Quenched free energy of a disordered helix–coil chain

In this Zimm–Bragg model each unit of an infinite polymer is coil or helix. A step adds a unit, with weight u if coil or v if helix, times x unless it is the first unit of a helix. Steps are independently of type A with v = 4 or B with v = 2, equally likely, and x = 2 and u = 1 throughout. Bound γ = lim ⟨ln Z⟩/N = −βf per step.

Bounds are rounded outwards (lower ones down, upper ones up), as are the least and greatest ratios below. Gaps come from the printed numbers.

The state is the last unit, coil or helix. From the old state (row) to the new (column), the transfer matrices are A = [2 4; 2 8] and B = [2 2; 2 4].

By Jensen, averaging Z itself bounds γ from above: (1/2)A + (1/2)B = [2 3; 2 6] has the characteristic polynomial λ² − 8λ + 6 and top eigenvalue 4 + √10 ≈ 7.1623, so γ ≤ 1.9689. Multiplying each type's matrix by some c > 0 only adds ⟨ln c⟩ to γ, but can improve this annealed bound (Morita). Annealing shifts the types' frequencies to 0.636 and 0.364, and c = (3, 5) counters that. It gives [8 11; 8 22], with eigenvalue 15 + √137 ≈ 26.7047, and subtracting (1/2) ln 3 + (1/2) ln 5 leaves γ ≤ 1.9309. Such weights on runs of 2, 3 and 4 steps give 1.9305623, 1.9305623 and 1.9305623. From below, ln Z is convex in the entries' logarithms, so each entry may be replaced by its geometric mean: [2 2.828; 2 5.657] has eigenvalue 6.8284, and γ ≥ 1.9210.

End the product of matrices with the column e = (2, 3), which doesn't change γ. A step M after the k steps W multiplies Z by a weighted mean of the ratios of WMe's components to We's, whatever came earlier. So the mean logarithms of the least and greatest ratio bound γ.
k = 0: Ae = (16, 28): 8 to 28/3; Be = (10, 16): 5 to 16/3. So (1/2) ln 8 + (1/2) ln 5 ≤ γ ≤ (1/2) ln(28/3) + (1/2) ln(16/3), or 1.844 ≤ γ ≤ 1.954.
k = 1: AAe = (144, 256): 9 to 64/7; ABe = (84, 148): 21/4 to 37/7; BAe = (88, 144): 44/5 to 9; BBe = (52, 84): 26/5 to 21/4. So (1/4) ln 9 + (1/4) ln(21/4) + (1/4) ln(44/5) + (1/4) ln(26/5) ≤ γ ≤ (1/4) ln(64/7) + (1/4) ln(37/7) + (1/4) ln 9 + (1/4) ln(21/4), or 1.919 ≤ γ ≤ 1.934.
k = 2: AAAe = (1312, 2336): 82/9 to 73/8; AABe = (760, 1352): 95/18 to 169/32; ABAe = (752, 1328): 188/21 to 332/37; ABBe = (440, 776): 110/21 to 194/37; BAAe = (800, 1312): 100/11 to 82/9; BABe = (464, 760): 58/11 to 95/18; BBAe = (464, 752): 116/13 to 188/21; BBBe = (272, 440): 68/13 to 110/21. So 1.9292 ≤ γ ≤ 1.9310.
k = 3: AAAAe = (11968, 21312): 374/41 to 666/73; AAABe = (6928, 12336): 433/82 to 771/146; AABAe = (6816, 12128): 852/95 to 8.971; AABBe = (3984, 7088): 498/95 to 886/169; ABAAe = (6848, 12096): 428/47 to 756/83; ABABe = (3968, 7008): 248/47 to 438/83; ABBAe = (3936, 6944): 492/55 to 868/97; ABBBe = (2304, 4064): 288/55 to 508/97; BAAAe = (7296, 11968): 228/25 to 374/41; BAABe = (4224, 6928): 132/25 to 433/82; BABAe = (4160, 6816): 260/29 to 852/95; BABBe = (2432, 3984): 152/29 to 498/95; BBAAe = (4224, 6848): 264/29 to 428/47; BBABe = (2448, 3968): 153/29 to 248/47; BBBAe = (2432, 3936): 152/17 to 492/55; BBBBe = (1424, 2304): 89/17 to 288/55. The unrounded ratios give 1.93040 ≤ γ ≤ 1.93061.

Gaps are relative to the plain annealed bound's excess over the last row's midpoint, 0.0383.
k | sequences | γ ≥ | γ ≤ | gap | time
3 | 16 | 1.93040 | 1.93061 | 0.55% | <0.01 s
4 | 32 | 1.930542 | 1.930568 | 0.068% | <0.01 s
5 | 64 | 1.9305598 | 1.9305629 | 0.0081% | <0.01 s
6 | 128 | 1.93056196 | 1.93056233 | 0.00097% | <0.01 s

The periodic chain AB = [12 20; 20 36] grows at 1.9285 per step, below γ. Long pure stretches, with eigenvalues 5 + √17 and 3 + √5, give 1.9332, above γ.